A moment bootstrap for the t–J model on the body-centred cubic lattice at n = 1/2

Spin-½ electrons move on an infinite three-dimensional lattice, and the operators c are projected so that no site is doubly occupied. The bond vectors, in the lattice basis, are (1,0,0), (0,1,0), (0,0,1), (1,1,1). Each site has eight bonds.

  H = Σ_bonds [−t T_ij + J(S_i·S_j − (1/4) n_i n_j)],

with T_ij = Σ_σ (c†_iσ c_jσ + h.c.), n_i = n_i↑ + n_i↓ and S_i the spin at i. Here t = 1 and J = 0.4. There are n = 1/2 electrons per site, and e is the ground-state energy per site. Which families of operators raise the lower bound on e most?

Bounds on e are rounded outwards (lower ones down, upper ones up), and a tiny safety margin can shift even round values. Gaps and percentages come from the rounded bounds.

For any operators O_a, the matrix ⟨O_a† O_b⟩ is positive semidefinite. The expectation values (moments) of a ground state averaged over the symmetries of H obey this. So the least energy of all symmetric moments that do, and that have the given density, is a lower bound, which a sum of squares certifies. Sites are named by position, so 100 is the site at (1,0,0). The equation of motion
  [c↑(111), H] = −[c↑(000) + c↑(011) + c↑(101) + c↑(110) + c↑(112) + c↑(121) + c↑(211) + c↑(222)] − 0.1 [n(000) + n(011) + n(101) + n(110) + n(112) + n(121) + n(211) + n(222)] c↑(111) + 0.2([S(000) + S(011) + S(101) + S(110) + S(112) + S(121) + S(211) + S(222)]·σ c(111))↑ + 0.5 n(111) [c↑(000) + c↑(011) + c↑(101) + c↑(110) + c↑(112) + c↑(121) + c↑(211) + c↑(222)] − (S(111)·σ [c(000) + c(011) + c(101) + c(110) + c(112) + c(121) + c(211) + c(222)])↑
suggests which O to try, with σ the Pauli matrices.

Positive density matrices on single bonds, kept throughout, give e ≥ −4.0001. At that optimum the amplitudes g = ⟨c†_i↑ c_j↑⟩ around a site have Σg² = 8 × 0.250² ≈ 0.500, above Pauli's limit ⟨n↑⟩(1 − ⟨n↑⟩) = 0.250 × 0.750 ≈ 0.188. Operators are taken from windows: those of radius 0 to 2, counted in bonds, around the sites 000 001 hold 2, 16 and 54 sites. Taking as O every c_i and c†_i in the largest window gives −2.1039. That optimum has Σg² = 8 × 0.102² ≈ 0.083. The site is empty, spin up or spin down with probabilities 0.500, 0.250 and 0.250, and Cauchy–Schwarz limits Σg² to 0.500 × 0.250 ≈ 0.125. With windows of radius 0, 1 and 2 this bound is −4.0001, −2.2639 and −2.1039.

Upper bounds come from trial states. Uncorrelated sites, filled at random, have energy −0.1. A Fermi sea with one fixed spin direction on each site (a net spin of 0.25 per site) gives e ≤ −1.0312. Separate rods holding 7/12 of the bonds, in matrix-product states of bond dimension 120, give e ≤ −1.0700. A gap is the distance from a lower bound to −1.0700, relative to the energy −0.1 + 1.0700 = 0.9700 gained over the uncorrelated sites.

Each round now tries every remaining family and keeps the best. One-site operators fill the window of radius 2, and the others that of radius 1, which has 27 bonds. Here a pair i, j is a bond; l is two bonds from i; ñ_i = n_i − 2/3. Adjoints and all spin components are included. The 5-site ρ is the density matrix of the sites 000 001 010 011 111. Trials above a size limit were skipped. Each entry is the rise of the rounded lower bound, in percent of the distance 1.0339 from −2.1039 to the upper bound, and 0 stands for anything under 0.05.
family | new moments at first | round 1 | round 2 | round 3
{n_i, S_i, c†_i c_j} | 126 | 5.4 | 1.3 | 0.1
c_i c_j | 30 | 0 | 0 | 0
ñ_i c_j | 81 | 14.3 | 1.7 | kept
S_i c_j | 118 | 46.8 | kept | kept
S_i S_j | 40 | 8.0 | 0 | 0
c†_i c_l | 223 | 0 | 0 | 0
ñ_i c_l | 278 | 0.3 | 0.2 | not tried
S_i c_l | 465 | 1.3 | 1.6 | not tried
S_i S_l | 173 | 0 | 0 | 0
5-site ρ | 162 | 20.9 | 0.4 | 0.1
Most of what 5-site ρ offered in round 1 is also supplied by S_i c_j. Most of what ñ_i c_j offered in round 1 is also supplied by S_i c_j.

In the ladder each row adds to those above it. The last columns are some uncertified means at one optimum. Sums and limits use their unrounded values.
added | moments | largest matrix | seconds for this solve alone | lower bound | gap | T_ij | S_i·S_j | n_i n_j | Σg² | its Cauchy–Schwarz limit
bonds only | 4 | 2 | <0.1 | −4.0001 | 302% | 1.000 | 0.000 | 0.000 | 0.500 | 0.125
c_i | 22 | 54 | <0.1 | −2.1039 | 107% | 0.407 | −0.222 | 0.296 | 0.083 | 0.125
S_i c_j | 140 | 108 | 0.5 | −1.6203 | 57% | 0.349 | −0.062 | 0.317 | 0.061 | 0.125
ñ_i c_j | 277 | 162 | 1 | −1.6025 | 55% | 0.352 | −0.062 | 0.236 | 0.062 | 0.125
5-site ρ | 403 | 162 | 2 | −1.6010 | 55% | 0.356 | −0.053 | 0.231 | 0.063 | 0.125
A spin with eight neighbours has Σ_j S_i·S_j ≥ −2.5. In the row 'c_i', a site holds a spin with probability 0.500, which allows −1.250, yet the sum is −1.778. The later rows respect this to 0.01.

From the bound −1.6010 after round 3, leaving out c_i costs 0.5192; S_i c_j costs 0.2202; ñ_i c_j costs 0.0153; 5-site ρ costs 0.0015.

The gap 0.5310 of the best bound splits among the terms of H by the difference of their uncertified means:
term | coefficient per site | mean in the bound | in the best trial state | part of the gap
T_ij | −4 | 0.3559 | 0.2348 | 0.484
S_i·S_j | 1.6 | −0.0533 | −0.0242 | 0.047
n_i n_j | −0.4 | 0.2306 | 0.2303 | 0.0001

Result: −1.6010 ≤ e ≤ −1.0700, a gap of 55%. The best mean-field energy found, −1.0312, is too high by 0.0388 to 0.5698.